Temple's bound as a function of the coupling for a linear rotor in an axial field

(a) A linear rotor has H = L² + V with V = gP and P = −2 cos θ + cos³θ, in units of its rotational constant. E₀ is its lowest energy with L_z = 1. Enclose E₀ by explicit functions of a small g ≥ 0.
(b) As in (a), with P = −cos θ + cos³θ.

Bounds are rounded outwards (lower ones down, upper ones up). Percentage gaps come from the rounded numbers as printed.

(a) Writing ψ = f(θ) sin θ e^(iϕ) turns H into −∇² + V on f, where ∇²f = f″ + 3f′ cot θ, with weight sin³θ, and V gains the constant 2. Put c = cos θ ∈ [−1, 1].

At g = 0, φ = 1 has energy 2 and the next level is 6. As
  P + 7/6 = c³ − 2c + 7/6 = (c − 3/4)²(c + 3/2) + (31/96 − 5c/16) ≥ 0
the next level stays at or above 6 − 7g/6. Averaging over the normalized measure, ⟨cⁿ⁺²⟩/⟨cⁿ⟩ = (n + 1)/(n + 5) and odd moments vanish, so ⟨c²⟩ = 1/5, ⟨c⁴⟩ = 3/35, ⟨c⁶⟩ = 1/21, ⟨c⁸⟩ = 1/33, ⟨c¹⁰⟩ = 3/143 and ⟨c¹²⟩ = 1/65. Then
  ⟨P⟩ = ⟨c³ − 2c⟩ = 0
  ⟨P²⟩ = ⟨c⁶ − 4c⁴ + 4c²⟩ = 1/21 − 12/35 + 4/5 = 53/105
so for g < 24/7, Temple's inequality puts E₀ between η = 2 and η − (53/105)g²/(4 − 7g/6).

The state f = (1 + gh)φ with h = 5c/12 − c³/18 has ⟨h⟩ = 0 and cancels the first order, leaving (H − η)f = g²Rφ with R = Ph = −c⁶/18 + 19c⁴/36 − 5c²/6. Here
  ⟨h²⟩ = ⟨c⁶/324 − 5c⁴/108 + 25c²/144⟩ = 1/6804 − 1/252 + 5/144 = 841/27216
  ⟨R⟩ = ⟨−c⁶/18 + 19c⁴/36 − 5c²/6⟩ = −1/378 + 19/420 − 1/6 = −67/540
  ⟨hR⟩ = ⟨c⁹/324 − 17c⁷/324 + 115c⁵/432 − 25c³/72⟩ = 0
  ⟨R²⟩ = ⟨c¹²/324 − 19c¹⁰/324 + 481c⁸/1296 − 95c⁶/108 + 25c⁴/36⟩ = 1/21060 − 19/15444 + 481/42768 − 95/2268 + 5/84 = 539039/19459440
So the squared norm is N = 1 + 841g²/27216, and the form of H − η is q = −67g²/540. With Δ = 4 − 7g/6, Temple's inequality reads (Δq − g⁴⟨R²⟩)/(ΔN − q) ≤ E₀ − η ≤ q/N while ΔN > q, that is
  (−67g²/135 + 469g³/3240 − 539039g⁴/19459440)/(4 − 7g/6 + 4213g²/17010 − 841g³/23328) ≤ E₀ − η ≤ (−67g²/540)/(1 + 841g²/27216)
Both sides start with the second-order term −67g²/540.

At three couplings, the last bounds on E₀ and their gap as a share of the second-order term are
g | lower | upper | numerical (uncertified) | size of that term | gap
1/3 | 1.986219 | 1.986262 | 1.986246 | 0.0138 | 0.31%
1 | 1.8754 | 1.8797 | 1.8784 | 0.124 | 3.5%
2 | 1.463 | 1.559 | 1.539 | 0.496 | 19%

(b) At g = 0, φ = 1 has energy 2 and the next level is 6. As
  P + 2/5 = c³ − c + 2/5 = (c − 3/5)²(c + 11/10) + (1/10)(c − 1/5)² ≥ 0
the next level stays at or above 6 − 2g/5. Averaging over the normalized measure, ⟨cⁿ⁺²⟩/⟨cⁿ⟩ = (n + 1)/(n + 5) and odd moments vanish, so ⟨c²⟩ = 1/5, ⟨c⁴⟩ = 3/35, ⟨c⁶⟩ = 1/21, ⟨c⁸⟩ = 1/33, ⟨c¹⁰⟩ = 3/143 and ⟨c¹²⟩ = 1/65. Then
  ⟨P⟩ = ⟨c³ − c⟩ = 0
  ⟨P²⟩ = ⟨c⁶ − 2c⁴ + c²⟩ = 1/21 − 6/35 + 1/5 = 8/105
so for g < 10, Temple's inequality puts E₀ between η = 2 and η − (8/105)g²/(4 − 2g/5).

The state f = (1 + gh)φ with h = c/6 − c³/18 has ⟨h⟩ = 0 and cancels the first order, leaving (H − η)f = g²Rφ with R = Ph = −c⁶/18 + 2c⁴/9 − c²/6. Here
  ⟨h²⟩ = ⟨c⁶/324 − c⁴/54 + c²/36⟩ = 1/6804 − 1/630 + 1/180 = 1/243
  ⟨R⟩ = ⟨−c⁶/18 + 2c⁴/9 − c²/6⟩ = −1/378 + 2/105 − 1/30 = −16/945
  ⟨hR⟩ = ⟨c⁹/324 − 7c⁷/324 + 5c⁵/108 − c³/36⟩ = 0
  ⟨R²⟩ = ⟨c¹²/324 − 2c¹⁰/81 + 11c⁸/162 − 2c⁶/27 + c⁴/36⟩ = 1/21060 − 2/3861 + 1/486 − 2/567 + 1/420 = 536/1216215
So the squared norm is N = 1 + g²/243, and the form of H − η is q = −16g²/945. With Δ = 4 − 2g/5, Temple's inequality reads (Δq − g⁴⟨R²⟩)/(ΔN − q) ≤ E₀ − η ≤ q/N while ΔN > q, that is
  (−64g²/945 + 32g³/4725 − 536g⁴/1216215)/(4 − 2g/5 + 284g²/8505 − 2g³/1215) ≤ E₀ − η ≤ (−16g²/945)/(1 + g²/243)
Both sides start with the second-order term −16g²/945.

At three couplings, the last bounds on E₀ and their gap as a share of the second-order term are
g | lower | upper | numerical (uncertified) | size of that term | gap
1 | 1.983095 | 1.983139 | 1.983127 | 0.0169 | 0.26%
3 | 1.8487 | 1.8531 | 1.8521 | 0.152 | 2.9%
5 | 1.573 | 1.617 | 1.608 | 0.423 | 10%